Closed-form bounds for a benzenoid C₃₀H₁₆ hydrocarbon of eight rings in the Hubbard model

The molecule is C₃₀H₁₆, with the SMILES c1cc2cccc3c4cc5cc6cccc7ccc8ccc(c4cc(c1)c23)c5c8c76. Its 30 carbons, numbered in that order, have one π orbital each, and the 37 bonds are 1–2–…–26, 28–29–30, 1–26, 3–27, 7–27, 8–23, 10–28, 12–30, 16–30, 19–29, 22–28 and 25–27. The Hamiltonian is H = −t Σ hᵢⱼ + U Σ nᵢ↑nᵢ↓, where hᵢⱼ = Σσ (c†ᵢσ cⱼσ + h.c.) hops along a bond. Here t = 1 and U = 2.4, so energies are in units of t.

We bracket E₀, the lowest energy of this finite lattice model with 30 π electrons, from the bond graph and its spectrum. Working figures are rounded, while bounds come from interval arithmetic.

Bounds are rounded outwards (lower ones down, upper ones up), and working figures to the nearest. Gaps and percentages come from the printed bounds, and a percentage after “at least” is rounded down.

The graph is bipartite, with the 15 atoms 1, 3, 5, 7, 9, 11, 13, 15, 17, 19, 21, 23, 25, 28 and 30 on one sublattice and 15 on the other, so by Lieb's theorem the ground state has spin 0. Its adjacency matrix A has no zero eigenvalues, and the eigenvalues are ±x, where y = x² solves y¹⁵ − 37y¹⁴ + 608y¹³ − … − 324 = 0. So x = 2.6400, 2.4653, 2.1465, 1.9462, 1.7546, 1.7321, 1.4549, 1.3277, 1.2184, 1 (three times), 0.8427, 0.6104 and 0.1799. Dropping the repulsion gives E₀ ≥ −2Σx ≥ −42.638.

At half filling the repulsion equals 1.2Σ(nᵢ − 1)². Give each atom all of its repulsion and half of each hop. Its d neighbours act as one orbital with hopping √d/2, so that star's lowest energy is 0.6 − √(0.36 + d). With 16 of degree 2 and 14 of degree 3, E₀ ≥ −16×0.9363 − 14×1.2331 = −32.2442.

Langer and Mattis's bound splits H − 18 by spin, into two copies of Tσ + 0.6Σsᵢ(nᵢσ − ½), where Tσ is one spin's hopping and sᵢ = 2nᵢ,−σ − 1 = ±1 is conserved. With s the diagonal matrix of those signs, each is at least −½tr√(A² + 0.36 − 0.6(As + sA)). Changing sign on one sublattice reverses only the last term, so by concavity it can be dropped:
E₀ ≥ 18 − tr√(A² + 0.36) ≈ 18 − 2(2.7073 + 2.5373 + 2.2288 + 2.0366 + 1.8544 + 1.8331 + 1.5738 + 1.4570 + 1.3581 + 3×1.1662 + 1.0345 + 0.8559 + 0.6264) = −29.2036, and the certified bound is E₀ ≥ −29.204.

For upper bounds, let the two spins fill the negative levels of −A with opposite staggered potentials ±Δ. At Δ = 0.4, with ω = √(x² + Δ²), each eigenvalue ±x contributes −x²/ω to the hopping energy and Δ/ω to the total staggered moment.

x | eigenvalues | ω | x²/ω | Δ/ω
2.6400 | 2 | 2.6701 | 2.6102 | 0.1498
2.4653 | 2 | 2.4975 | 2.4335 | 0.1602
2.1465 | 2 | 2.1835 | 2.1101 | 0.1832
1.9462 | 2 | 1.9869 | 1.9063 | 0.2013
1.7546 | 2 | 1.7996 | 1.7107 | 0.2223
1.7321 | 2 | 1.7777 | 1.6877 | 0.2250
1.4549 | 2 | 1.5089 | 1.4028 | 0.2651
1.3277 | 2 | 1.3866 | 1.2713 | 0.2885
1.2184 | 2 | 1.2824 | 1.1576 | 0.3119
1.0000 | 6 | 1.0770 | 0.9285 | 0.3714
0.8427 | 2 | 0.9328 | 0.7613 | 0.4288
0.6104 | 2 | 0.7298 | 0.5105 | 0.5481
0.1799 | 2 | 0.4386 | 0.0738 | 0.9120

The hopping energy is −40.8426, and the moment per atom is m = 0.33403. Each atom's double occupancy is (1 − mᵢ²)/4, and uneven moments only lower the total, so this spin-density wave's repulsion is at most 18(1 − m²) ≈ 15.9916, and E₀ ≤ −24.850. A self-consistent unrestricted determinant reaches −24.921, with |n↑ − n↓| = 0.49 (11), 0.47 (24), 0.46 (9), 0.42 (2, 26), 0.41 (13, 15), 0.40 (4), 0.39 (6), 0.37 (17), 0.36 (18, 20), 0.35 (21), 0.34 (1), 0.33 (5, 14), 0.30 (8, 23), 0.28 (10, 22), 0.27 (7, 25), 0.26 (12), 0.25 (3, 16, 19, 28), 0.24 (27, 30) and 0.23 (29) on the atoms in brackets.

The free determinant Φ can also be mixed with Σ(nᵢ↑ − ½)(nᵢ↓ − ½)Φ. Φ's bond orders pᵢⱼ = (sign A)ᵢⱼ run from 0.425 on 7–8 to 0.767 on 17–18. Before rounding, they have Σp⁴ = 4.687 over all pairs and Σp³ = 7.509 over bonds. By Wick's theorem the new state has norm² v = (30 + 2×4.687)/16 = 2.461, and lies (42.637 + 2×7.509)/(4v) = 5.857 above Φ. This two-state mixture has about −24.637 + 2.9285 − √(2.9285² + 5.76v), and gives E₀ ≤ −26.478.

With the two-state mixture, −29.204 ≤ E₀ ≤ −26.478, a gap of 10% of that state's binding energy from separate atoms. A matrix-product state of bond dimension 200 reaches −27.271, so at least 29% of that gap is on the upper side. Redoing the closed-form constructions at other U, with Δ retuned (to 0, the free determinant, for U ≤ 1), gives:

U | E₀ ≥ | ≤ spin-density wave | ≤ two-state mixture | gap to the best of these
0.5 | −39.137 | −38.887 | −38.990 | 0.38%
1 | −36.071 | −35.137 | −35.531 | 1.5%
2 | −30.944 | −27.651 | −29.000 | 6.7%
4 | −23.602 | −16.895 | −16.633 | 40%
8 | −15.422 | −9.021 | 7.405 | 71%
16 | −8.732 | −4.595 | 55.022 | 90%